Onsager's bound for 61 line charges in a round harmonic trap

61 classical line charges (or point vortices) move in a plane, each of charge q = 1. A pair at distance r has the energy −qq′ ln r, and the trap gives each particle ρ²/2, where ρ is its distance from the centre. Enclose the lowest energy E₀.

Bounds are rounded outwards (lower ones down, upper ones up). Gaps come from the printed bounds.

Onsager's idea is to smear each charge over a disc of radius a. By Newton's theorem that can only lower the repulsions, and it adds the self-energy q²(1/8 − ½ ln a). The result is a charged fluid, whose energy is convex in its density, so it can't lie below the fluid's equilibrium.

The fluid. A layer that encloses the charge y balances at ρ² = y, and adds (y/2)(1 − ln y) per unit charge, whose integral is y²(3/8 − ¼ ln y). Here y runs from 0 to 61, so ρ runs from 0 to 7.8102 and the energy is −2428.7654.

Smearing also raises a particle's trap energy by (1/4)qa². The two costs are least at a² = q, when the disc has the fluid's density, and then total q²(3/8 − ½ ln a). So a = 1, and with the unrounded a each particle costs 0.375. Subtracting 22.8750 gives E₀ ≥ −2451.641.

The best of 300 numerical descents gives −2451.641 ≤ E₀ ≤ −2451.403. Its particles lie at these ρ:
fluid | crystal | 2a | median distance to the nearest particle
0.00–7.81 | 1 at 0.00, 6 at 1.89, 12 at 3.38–3.69, 18 at 5.15–5.42, 24 at 6.93–6.99 | 2.00 | 1.79

Overlapping discs account for 13.9% of the gap (uncertified, from unrounded values): 126 pairs within 2.00, the closest at 1.73. The rest is the smeared crystal's energy above the fluid's. Relative to Σq² = 61, the gap is 0.39%. Other shapes, each at its best size, do no better:
smearing | lower bound | gap
hollow rings | −2454.59 | 5.2%
Gaussian clouds | −2452.82 | 2.3%